Choosing N-representability conditions beyond P, Q and G: 8 electrons in 7 orbitals of the cation C=NC#[NH+] with its H5–C1–N2–C3 dihedral at 88°

The cation C₂H₃N₂⁺ (SMILES C=NC#[NH+], with its heavy atoms numbered from the left), turned about its C1–N2 bond so that the dihedral H5–C1–N2–C3 is 88° (from 0°). Bond lengths in Å: C1–N2 1.26; N2–C3 1.24; C3–N4 1.17. We keep 8 electrons in 7 localized RHF/cc-pVDZ orbitals, and freeze the other 20. Filled in the mean field: 1 = σ(C1–N2), 2 = π(C1–N2), 3 = π(C3–N4), 4 = π(N2–C3). Empty: 5 = π*(C1–N2), 6 = π*(C3–N4), 7 = σ*(C1–N2).

H = Σ h_pq E_pq + ½ Σ (pq|rs)(E_pq E_rs − δ_qr E_ps), where E_pq = a_p†a_q + b_p†b_q, and a and b annihilate up and down electrons. Our bounds are for this finite model, defined by these rounded integrals, with h_pq = h_qp, (pq|rs) = (qp|rs) = (rs|pq) and all others zero. Repulsion integrals under 15 were replaced by their mean field. All energies are in millihartree.
h11 = −4732, h22 = −3896, h33 = −2788, h44 = −3944, h55 = −3080, h66 = −2720, h77 = −3128, h12 = −17, h13 = 5, h14 = −5, h15 = 44, h16 = 20, h17 = 480, h23 = −37, h24 = 1, h25 = 439, h26 = 266, h27 = −15, h34 = 4, h35 = 47, h36 = −287, h56 = −154, h57 = 19, h67 = 76
(11|11) = 833, (11|22) = 566, (11|33) = 216, (11|44) = 550, (11|55) = 529, (11|66) = 289, (11|77) = 736, (22|22) = 548, (22|33) = 249, (22|44) = 511, (22|55) = 451, (22|66) = 330, (22|77) = 529, (33|33) = 547, (33|44) = 279, (33|55) = 199, (33|66) = 505, (33|77) = 207, (44|44) = 601, (44|55) = 392, (44|66) = 362, (44|77) = 506, (55|55) = 539, (55|66) = 247, (55|77) = 548, (66|66) = 540, (66|77) = 274, (77|77) = 716
(12|12) = 69, (14|14) = 55, (15|15) = 24, (17|17) = 157, (24|24) = 27, (25|25) = 114, (26|26) = 43, (27|27) = 30, (36|36) = 140, (47|47) = 25, (56|56) = 16, (57|57) = 44
(11|12) = 17, (11|15) = −16, (11|16) = −20, (11|17) = −69, (11|23) = −18, (11|25) = −30, (11|26) = −93, (11|27) = 16, (11|35) = −27, (11|36) = 51, (11|56) = 50, (22|17) = −78, (22|25) = −88, (22|26) = −75, (22|35) = −17, (22|36) = 58, (22|56) = 51, (33|17) = −24, (33|25) = −39, (33|26) = 53, (33|35) = 42, (33|36) = −62, (33|56) = −28, (44|17) = −119, (44|25) = −107, (44|26) = −54, (44|36) = 65, (44|56) = 46, (44|57) = 20, (55|17) = 32, (55|23) = −16, (55|25) = 45, (55|26) = −57, (55|35) = −36, (55|36) = 36, (55|56) = 27, (66|17) = −48, (66|23) = 26, (66|25) = −65, (66|26) = 46, (66|35) = 27, (66|36) = 17, (77|12) = 17, (77|15) = −15, (77|16) = −17, (77|17) = −31, (77|23) = −17, (77|26) = −83, (77|35) = −31, (77|36) = 47, (77|56) = 45
(12|16) = −23, (12|17) = 16, (12|25) = 28, (12|57) = 41, (14|47) = −30, (15|27) = 22, (17|25) = 97, (17|26) = 26, (17|56) = −25, (17|57) = −16, (23|36) = 24, (25|26) = 23, (25|35) = −15, (25|56) = −25, (26|56) = −22, (35|36) = −23, (36|56) = 18

How cheaply can we bound the energy E of the lowest singlet to within 2? The variational 2-RDM (two-electron reduced density matrix) lower bound, or bootstrap, is a semidefinite program. Its unknowns are the one- and two-body moments (expectation values), and it minimizes ⟨H⟩ under conditions that the true state meets. The moments that it finds, the minimizer, need not be those of any state. They can be taken real, and averaged over spin rotations. We start with the sum rules ⟨N⟩ = 8, ⟨E_pq N⟩ = 8⟨E_pq⟩ and ⟨S²⟩ = 0, and with ⟨O†O⟩ ≥ 0 for every O that removes two electrons (the P condition), adds two (Q) or moves one (G). At each step we try further conditions, going on to larger ones, up to a limit, if none gains much. We shortlist them by their results, and from that list keep the cheapest that meets the target, or else the cheapest that gains at least two thirds as much as the best.

For orbital 1, say, α1 = a1†a1, β1 = b1†b1, α1′ = 1 − α1, n1 = E11, m1 = 2 − n1, S1 is its spin, and z1, s1 and d1 project on zero, single and double occupation. A configuration lists the number of electrons in each orbital. The upper bound comes from a truncated configuration-interaction (CI) trial state, here multireference CISD (up to two electrons moved from 2222000 or 2202020), at −19073.27. Its main configurations, with their weights rounded down, are 2222000 93.7%, 2202020 2.2%, 2022200 1.5%, 2122100 0.60%, 1122101 0.59%, 2202110 0.36%. We build several such states with the help of full CI, which is affordable here, and pick one with a small error. Full CI also guides the search, by showing how much is left to gain. Numbers are computed in floating point unless they are called proved. Proved bounds are rounded outwards. Unproved energies and gains can be off by 1 in their last digit, as we round them so that they add up. Working uses the printed numbers, an expectation value given without working uses the unrounded moments, and a 0 may be a small number rounded.

Step 1. P, Q and G give −19080.34, which leaves a gap of 7.07. We show a few of the moments, rounded, in units of 10⁻⁵. We mostly pick ones that differ a lot from the trial state's, or that a test below depends on.
moment | meaning | trial state | minimizer
d7 | σ*(C1–N2) doubly occupied | 267 | 427
z1 | σ(C1–N2) empty | 250 | 350
m3n5 | holes in π(C3–N4) times electrons in π*(C1–N2) | 1533 | 5060
n5n6 | electrons in π*(C1–N2) times electrons in π*(C3–N4) | 692 | 4205
S1·S5 | spin correlation of σ(C1–N2) and π*(C1–N2) | 130 | 286
S5·S7 | spin correlation of π*(C1–N2) and σ*(C1–N2) | −219 | −326
E51E72 | electrons from σ(C1–N2) to π*(C1–N2) and from π(C1–N2) to σ*(C1–N2) | 2490 | 228
Against the trial state, the minimizer changes the terms of H that move no electrons by +13.6. Among the others, it saves most on moving two electrons from σ(C1–N2) and π(C1–N2) to π*(C1–N2) and σ*(C1–N2) (−3.1), then a pair from π(C1–N2) to π*(C3–N4) (−2.7), then a pair from π(C1–N2) to π*(C1–N2) (−2.2).
With K = n5 + n6 + n7 electrons excited, ⟨K(K − 1)⟩/⟨K⟩ would be 1 for double excitations alone. It is 0.98 in the trial state and 1.70 in the minimizer, whose excitations come in larger bunches.

Erdahl's T1 condition is ⟨O†O + OO†⟩ ≥ 0 for any sum O of products of three annihilators. The three-body terms cancel. T2 is like T1, but for products of a creator followed by two annihilators. The negative eigenvalues of the whole T1 matrix, over spin orbitals, add up to −12573 in those units, with most weight on products of the orbitals 236 (12%), 235 (8%), 157 (6%) and 167 (6%). Those of T2 add up to −66778, led by 5†36 (4%), 6†25 (4%), 6†36 (3%) and 2†25 (3%).

To find the numbered tests, we scan thousands of simple inequalities at the minimizer, and pick a few that it breaks, favouring short ones with a large estimated gain. For contrast, we sometimes add one that it meets.

(1) An orbital that is empty or doubly occupied acts as a spin ½ (Anderson's pseudospin), which adding a pair flips. W = ¼[(n1 − 1)(n4 − 1) + (E14² + E41²)] is a product of the pseudospins of σ(C1–N2) and π(N2–C3). It is ¼ or −¾ if neither is singly occupied, and otherwise 0. So W ≤ ¼(1 − s1).
⟨¼(1 − s1) − W⟩ = ⟨¼ m4 + ½ z1 − ¼ m1m4 − ½ E41²⟩ = ¼(226) + ½(350) − ¼(265) − ½(265) ≈ 33, so it holds. The trial state gives 85.

(2) The spin of π*(C1–N2) can couple to σ(C1–N2) only while that holds one electron, and S1·S5 is −¾ in a singlet and ¼ in a triplet. So S1·S5 ≤ ¼ s1.
⟨¼ s1 − S1·S5⟩ = ¼(740) − 286 = −101, which is impossible. The trial state gives 33.

(3) W = 2 S1·S7 + S5·S7 vanishes unless σ*(C1–N2) has an unpaired electron. If only orbital 1 has one too, W ≥ −3/2, and if only 5 has, W ≥ −¾. If both have, W is ¾ in the quartet and −¾ ± ½√3 in the doublets. So, rounding down, W ≥ −(13/8) s7.
⟨(13/8) s7 + 2 S1·S7 + S5·S7⟩ = (13/8)(596) + 2(−454) + (−326) = −265.5, which is impossible. The trial state gives 54. Mixing in 265.5/319.5 ≈ 83% of the trial state would repair it, so alone it can close at most that much of the gap.

T2′ extends T2 by letting each of its two squares add its own single annihilators, on any of the same orbitals, to O. Braces limit O to some orbitals. Three sets in braces give the orbitals for each of O's three factors. Doublet or quartet limits O to that spin. We can ask that a few orbitals have a positive reduced density matrix, with only the electron numbers and spins that the other orbitals can complete. Its higher moments are new unknowns, shared with any other condition on those orbitals.
A condition's cost is its number of Lagrange multipliers: one for an equation or inequality, and r(r + 1)/2 for each spin block with r rows, which makes 3724 for P, Q and G. Its least eigenvalue is that of its matrix at the current minimizer, in the moments' units, with a row for each distinct product of operators. Its gain is the rise in the bound when we add it and solve again. A density matrix has a row for each allowed state. Higher moments are chosen to make the least eigenvalue as large as possible, even where kept conditions share them.
To search for good orbitals for a type of condition, we estimate the gains of many choices, solve with up to three of the most promising, and list the best. Other candidates may just take the orbitals of a numbered test. In all we solve with 17 conditions, and list 9.
condition | cost | least eigenvalue | gain
(3) alone | 1 | – | 0.21
density matrix of {1,4} | 15 | −6.4 | 0.02
density matrix of {1,5} | 15 | −56 | 0.08
quartet T2 on {3,5,6} | 45 | −380 | 0.56
density matrix of {1,5,7} | 105 | −16 | 0.69
density matrix of {2,3,6} | 105 | −38 | 1.33
T2 on {3,5,6}†{6}{2,3,6} | 141 | −245 | 0.64
T2′ on {6}†{2,5}{3,6} | 146 | −171 | 0.25
T1 on {3,6}{2,5,6}{2,3,5,7} | 480 | −513 | 1.99
We keep the density matrix of {2,3,6}, and the gap falls to 5.74.

Step 2. The unit is now 10⁻⁴.
moment | meaning | trial state | minimizer
d7 | σ*(C1–N2) doubly occupied | 27 | 43
n5 | electrons in π*(C1–N2) | 532 | 675
m1m3 | holes in σ(C1–N2) times holes in π(C3–N4) | 6 | 131
m1n6 | holes in σ(C1–N2) times electrons in π*(C3–N4) | 8 | 154
E51E72 | electrons from σ(C1–N2) to π*(C1–N2) and from π(C1–N2) to σ*(C1–N2) | 249 | 14
⟨K(K − 1)⟩/⟨K⟩ is 1.40, against 0.98 in the trial state.

The negative eigenvalues of T1 add up to −1032, led by 235 (11%), 167 (11%), 157 (9%) and 236 (8%). Those of T2 add up to −4605, led by 2†16 (4%), 6†25 (4%), 5†36 (3%) and 1†23 (3%).

(4) The spin of σ*(C1–N2) can't pair fully with σ(C1–N2) and π*(C1–N2) at once. They have spin j ≤ 1, and its product with a spin ½ is at least −(j + 1)/2. So S7·(S1 + S5) ≥ −s7.
⟨s7 + S1·S7 + S5·S7⟩ = 60 + (−46) + (−33) = −19, which is impossible. The trial state gives 4.2. So alone it can close at most 19/23.2 ≈ 82% of the gap.

(5) X = α3′ + α7 + β7 − α1′ − β1′ takes integer values, so X(X − 1) ≥ 0.
⟨½X(X − 1)⟩ = ⟨α1′ + β1′ + α1′β1′ − α1′α3′ − β1′α3′ − α1′α7 − β1′α7 − α1′β7 − β1′β7 + α3′α7 + α3′β7 + α7β7⟩ = 72 + 72 + 34 − 31 − 34 − 68 − 38 − 38 − 68 + 9 + 14 + 43 = −33, which is impossible. The trial state gives 7.7. So alone it can close at most 33/40.7 ≈ 81% of the gap.

(6) This tests the spins and occupations of σ(C1–N2), π*(C1–N2) and σ*(C1–N2) with the T1 operators u = a1b6a7, v = b1a5a7 and w = a1a5b7, writing (u,v) for ⟨u†v + vu†⟩.
(u,u) = ⟨α1β6α7 + α1′β6′α7′⟩ = ⟨α1′ − α1′β6 − α1′α7 + β6α7⟩ = 72 − 36 − 68 + 17 = −15, which is already impossible
(v,v) = ⟨β1α5α7 + β1′α5′α7′⟩ = ⟨β1′ − β1′α5 − β1′α7 + α5α7⟩ = 72 − 47 − 38 + 19 = 6
(w,w) = ⟨α1α5β7 + α1′α5′β7′⟩ = ⟨α1′ − α1′α5 − α1′β7 + α5β7⟩ = 72 − 29 − 38 + 41 = 46
(u,v) = ⟨−a1†b6†b1a5⟩ = 7
(u,w) = ⟨−a7†b6†b7a5⟩ = 0
(v,w) = ⟨−a1†b7†b1a7⟩ = −30
For O = 3u − 2v − w, (O,O) = 9(−15) + 4(6) + 46 − 12(7) − 6(0) + 4(−30) = −269, which is impossible. The trial state gives 41.

We solve with 18 conditions, and list 11.
condition | cost | least eigenvalue | gain
(5) alone | 1 | – | 0.10
(4) alone | 1 | – | 0.19
(6) with any coefficients | 6 | −19 | 0.27
quartet T2 on {1,2,7} | 45 | −8.6 | 0.35
density matrix of {1,5,7} | 105 | −1.4 | 0.65
(5) for every choice of orbitals | 105 | – | 0.10
T1 on {1,5,6,7} | 220 | −22 | 0.47
T2 on {1,2,3,5,6,7}†{7}{1,5} | 378 | −25 | 0.83
T2′ on {2,3,5,6}†{6}{3,5,6} | 442 | −16 | 0.21
T1 on {3,6}{2,5,6}{2,3,5,7} | 480 | −28 | 0.80
T1 on {1,2,6}{1,6,7}{2,5,6} | 520 | −26 | 0.72
We keep the density matrix of {1,5,7}, and the gap falls to 5.09.

Step 3.
moment | meaning | trial state | minimizer
m1m3 | holes in σ(C1–N2) times holes in π(C3–N4) | 6 | 152
m1n6 | holes in σ(C1–N2) times electrons in π*(C3–N4) | 8 | 173
m1n7 | holes in σ(C1–N2) times electrons in σ*(C1–N2) | 160 | 212
E52² | a pair from π(C1–N2) to π*(C1–N2) | −2438 | −2640
E71² | a pair from σ(C1–N2) to σ*(C1–N2) | −958 | −1069
⟨K(K − 1)⟩/⟨K⟩ is 1.42, against 0.98 in the trial state.

The negative eigenvalues of T1 add up to −1010, led by 235 (13%), 167 (12%), 236 (7%) and 257 (6%). Those of T2 add up to −4372, led by 6†25 (4%), 2†16 (4%), 3†17 (3%) and 5†36 (3%).

(7) X = α6 + α7 − α1′ takes integer values, so X(X − 1) ≥ 0.
⟨½X(X − 1)⟩ = ⟨α1′ − α1′α6 − α1′α7 + α6α7⟩ = 72 − 43 − 68 + 23 = −16, which is impossible. The trial state gives 4.2.

We solve with 16 conditions, and list 7.
condition | cost | least eigenvalue | gain
(7) for every choice of orbitals | 35 | – | 0.10
quartet T2 on {2,5,6} | 45 | −24 | 0.19
density matrix of {1,6,7} | 105 | −1.1 | 0.12
density matrix of {2,5,6} | 105 | −2.2 | 0.49
T1 on {2,3}{2,5,6}{3,5,6,7} | 480 | −32 | 0.94
T2′ on {2,3,6}†{2,5}{5,6} | 480 | −24 | 0.35
T2 on {2,3,5,6}†{2,5}{2,6} | 484 | −30 | 0.43
We keep T1 on {2,3}{2,5,6}{3,5,6,7}, and the gap falls to 4.15.

Step 4. The unit is now 10⁻⁵.
moment | meaning | trial state | minimizer
z4 | π(N2–C3) empty | 13 | 110
m1n6 | holes in σ(C1–N2) times electrons in π*(C3–N4) | 82 | 1313
n6n7 | electrons in π*(C3–N4) times electrons in σ*(C1–N2) | 88 | 1254
S1·S4 | spin correlation of σ(C1–N2) and π(N2–C3) | 0 | 37
E52² | a pair from π(C1–N2) to π*(C1–N2) | −24377 | −26524
Against the trial state, the minimizer changes the terms of H that move no electrons by +10.5. Among the others, it saves most on moving a pair from π(C1–N2) to π*(C1–N2) (−2.4), then a pair from σ(C1–N2) to σ*(C1–N2) (−1.8), then an electron from σ(C1–N2) to σ*(C1–N2) (−1.7).
⟨K(K − 1)⟩/⟨K⟩ is 1.34, against 0.98 in the trial state.

The negative eigenvalues of T1 add up to −5195, led by 127 (9%), 257 (8%), 157 (7%) and 136 (6%). Those of T2 add up to −26463, led by 2†25 (3%), 2†16 (3%), 1†25 (2%) and 6†27 (2%).

(8) The spin of σ(C1–N2) can couple to π(N2–C3) only while that holds one electron. So S1·S4 ≤ ¼ s4.
⟨¼ s4 − S1·S4⟩ = ¼(24) − 37 = −31, which is impossible. The trial state gives 0.

We solve with 26 conditions, and list 12.
condition | cost | least eigenvalue | gain
density matrix of {1,4} | 15 | −15 | 0.01
(8) for every choice of orbitals | 42 | – | 0.01
quartet T2 on {1,4,7} | 45 | −34 | 0.03
density matrix of {1,4,7} | 105 | −6.3 | 0.10
density matrix of {2,5,6} | 105 | −2.7 | 0.09
T2 on {1,2,5}†{1}{1,5,7} | 141 | −38 | 0.06
density matrices of {1,2,4}, {1,2,7}, {1,4,6} and {1,4,7} | 420 | −6.3 | 0.19
T1 on {2,7}{1,2,6,7}{1,5,6,7} | 510 | −144 | 0.54
T2′ on {1,2,5,6,7}†{7}{1,2} | 520 | −90 | 0.15
T1 on {1,2,5,6,7} | 875 | −189 | 0.76
density matrix of {1,2,5,7} | 902 | −4.5 | 0.75
T2 on {1,5,6,7}†{2,7}{1,5,7} | 1200 | −102 | 0.40
We keep T1 on {2,7}{1,2,6,7}{1,5,6,7}, and the gap falls to 3.61.

Step 5. The unit is now 10⁻⁴.
moment | meaning | trial state | minimizer
n5 | electrons in π*(C1–N2) | 532 | 637
z4 | π(N2–C3) empty | 1 | 13
n6n7 | electrons in π*(C3–N4) times electrons in σ*(C1–N2) | 9 | 114
S1·S4 | spin correlation of σ(C1–N2) and π(N2–C3) | 0 | 5
E52² | a pair from π(C1–N2) to π*(C1–N2) | −2438 | −2625
⟨K(K − 1)⟩/⟨K⟩ is 1.28, against 0.98 in the trial state.

The negative eigenvalues of T1 add up to −358, led by 136 (10%), 257 (7%), 137 (7%) and 237 (5%). Those of T2 add up to −2023, led by 6†36 (3%), 5†36 (2%), 2†25 (2%) and 2†15 (2%).

(9) W = S4·S5 − 3 S1·S4 vanishes unless π(N2–C3) has an unpaired electron. If only orbital 5 has one too, W ≥ −¾, and if only 1 has, W ≥ −¾. If both have, W is −½ in the quartet and ½ ± ½√13 in the doublets. So, rounding down, W ≥ −(11/8) s4.
⟨(11/8) s4 + S4·S5 − 3 S1·S4⟩ = (11/8)(4) + (−4) − 3(5) = −13.5, which is impossible. The trial state gives 0.

We solve with 26 conditions, and list 12.
condition | cost | least eigenvalue | gain
density matrix of {1,4,5} | 105 | −0.51 | 0.02
(9) for every choice of orbitals | 210 | – | 0.02
T1 on {1,2,5,6,7} | 875 | −6.9 | 0.22
density matrix of {1,2,5,7} | 902 | −0.22 | 0.43
T2′ on {1,2,5,6,7}†{1,7}{5,7} | 1155 | −4.9 | 0.15
T2 on {1,2,5,7}†{1,7}{5,6,7} | 1200 | −4.0 | 0.16
quartet T2 on {1,2,5,6,7} | 1275 | −13 | 0.45
T1 on {1,2,5}{5,6,7}{1,3,5,7} | 1299 | −11 | 0.39
quartet T2 on {1,2,5,6,7}†{1,2,6,7}{2,3,5,6,7} | 2485 | −15 | 0.77
T1 on {1,2,3,5,6,7} | 2695 | −15 | 0.85
T2′ on {2,3,5,6} | 2928 | −12 | 0.26
T1 on {1,2,5}{2,5,6,7}{1,3,4,5,6} | 3181 | −13 | 0.54
We keep quartet T2 on {1,2,5,6,7}†{1,2,6,7}{2,3,5,6,7}, and the gap falls to 2.84.

Step 6.
moment | meaning | trial state | minimizer
m2 | holes in π(C1–N2) | 487 | 555
n5 | electrons in π*(C1–N2) | 532 | 625
z4 | π(N2–C3) empty | 1 | 7
S4·S5 | spin correlation of π(N2–C3) and π*(C1–N2) | 0 | −5
E52² | a pair from π(C1–N2) to π*(C1–N2) | −2438 | −2618
⟨K(K − 1)⟩/⟨K⟩ is 1.17, against 0.98 in the trial state.

The negative eigenvalues of T1 add up to −105, led by 356 (9%), 157 (8%), 177 (7%) and 466 (6%). Those of T2 add up to −705, led by 2†36 (4%), 6†36 (3%), 5†36 (3%) and 5†27 (3%).

(10) W = S4·S5 − S1·S4 vanishes unless π(N2–C3) has an unpaired electron. If only orbital 5 has one too, W ≥ −¾, and if only 1 has, W ≥ −¼. If both have, W is 0 in the quartet and ±½√3 in the doublets. So, rounding down, W ≥ −⅞ s4.
⟨⅞ s4 + S4·S5 − S1·S4⟩ = ⅞(4) + (−5) − 3 = −4.5, which is impossible. The trial state gives 0.

We solve with 17 conditions, and list 11.
condition | cost | least eigenvalue | gain
density matrix of {1,4,5} | 105 | −0.29 | 0.02
density matrix of {1,2,4,7} | 902 | −0.13 | 0.26
quartet T2 on {2,3,4,5,6} | 1275 | −4.4 | 0.08
density matrices of {1,2,4,7} and {1,4,5,7} | 1804 | −0.14 | 0.27
T1 on {1,2,5,6}{1,2,3,5,6}{1,3,5,6,7} | 2290 | −5.0 | 0.24
T1 on {1,2,3,5,6,7} | 2695 | −5.3 | 0.28
T2 on {2,3,5,6}†{1,2,3}{5,6,7} | 3294 | −2.4 | 0.03
T2 on {1,2,3,5,7}†{1,5,7}{1,2,3,5,7} | 6600 | −7.4 | 0.08
all of T1 | 6958 | −6.3 | 0.51
quartet T2 on {1,2,3,5,6,7}†{1,3,4,5,6,7}{2,3,4,5,6,7} | 8001 | −5.6 | 0.34
T2 on {1,2,3,5,6,7}†{1,2,3,7}{1,3,5,6,7} | 20961 | −11 | 0.53
We keep all of T1, and the gap falls to 2.33.

Step 7.
moment | meaning | trial state | minimizer
m2 | holes in π(C1–N2) | 487 | 552
n5 | electrons in π*(C1–N2) | 532 | 609
m2n5 | holes in π(C1–N2) times electrons in π*(C1–N2) | 795 | 922
E71 | an electron from σ(C1–N2) to σ*(C1–N2) | −98 | −147
E52² | a pair from π(C1–N2) to π*(C1–N2) | −2438 | −2618
Against the trial state, the minimizer changes the terms of H that move no electrons by +7.07. Among the others, it saves most on moving a pair from π(C1–N2) to π*(C1–N2) (−2.05), then an electron from σ(C1–N2) to σ*(C1–N2) (−1.54), then two electrons from σ(C1–N2) and π(C1–N2) to π*(C1–N2) and σ*(C1–N2) (−1.11).

The negative eigenvalues of T2 add up to −193, led by 7†17 (6%), 5†27 (5%), 2†15 (4%) and 2†36 (4%).

We solve with 6 conditions, and list 5.
condition | cost | least eigenvalue | gain
density matrix of {2,3,5,6} | 902 | −0.09 | 0.07
density matrices of {1,2,5,7} and {2,3,5,6} | 1804 | −0.09 | 0.16
T2′ on {2,3,5,6}†{2,3,5,6}{3,5,6,7} | 6073 | −3.6 | 0.04
quartet T2 | 10878 | −1.6 | 0.06
T2 on {1,2,3,5,6,7}†{1,2,3,7}{1,3,5,6,7} | 20961 | −8.7 | 0.22
We keep the density matrices of {1,2,5,7} and {2,3,5,6}, and the gap falls to 2.17.

Step 8.
moment | meaning | trial state | minimizer
m2 | holes in π(C1–N2) | 487 | 547
n5 | electrons in π*(C1–N2) | 532 | 603
m2n5 | holes in π(C1–N2) times electrons in π*(C1–N2) | 795 | 912
E71 | an electron from σ(C1–N2) to σ*(C1–N2) | −98 | −146
E52² | a pair from π(C1–N2) to π*(C1–N2) | −2438 | −2615

The negative eigenvalues of T2 add up to −140, led by 7†17 (5%), 6†36 (5%), 5†27 (3%) and 5†25 (3%).

We solve with 4 conditions, and list 3.
condition | cost | least eigenvalue | gain
density matrix of {2,4,5,6} | 902 | −0.02 | 0.01
T2 on {1,2,3,5,6,7}†{1,2,3,7}{1,3,5,6,7} | 20961 | −4.7 | 0.15
T2′ on {1,2,3,5,6,7}†{2,5,6,7}{1,2,3,5,6,7} | 24480 | −12 | 0.45
We keep T2′ on {1,2,3,5,6,7}†{2,5,6,7}{1,2,3,5,6,7}, and the gap falls to 1.72.

These eight additions cost 36927, and meet the target. Leaving out each addition in turn would lose 0.00, 0.00, 0.00, 0.00, 0.00, 0.05, 0.02 and 0.45. So all of T1, the costliest that the target can spare, could now be dropped, which would save 6958 and leave a gap of 1.77. For comparison, P, Q and G would leave 2.62 with all of T1 at a cost of 6958, or 1.54 with all of T2′ at a cost of 74781.

For the conditions that we kept, the Lagrange multipliers write H as a constant plus terms with nonnegative expectation values (a sum-of-squares certificate, too long to print). Rounding them and the trial state, checking in exact arithmetic and rounding the result outwards proves −19074.99 ≤ E ≤ −19073.26.
Evaluating the certificate in the trial state shows where the remaining gap is, rounded so as to add up: 0.04 in P, 0.04 in Q, 0.51 in G, 0.08 in all of T1, 0.07 in the density matrices of {1,2,5,7} and {2,3,5,6} and 0.98 in T2′ on {1,2,3,5,6,7}†{2,5,6,7}{1,2,3,5,6,7}. The other conditions have under 0.01 each. Full CI gives −19074.71, so 1.44 of the gap is the trial state's own error.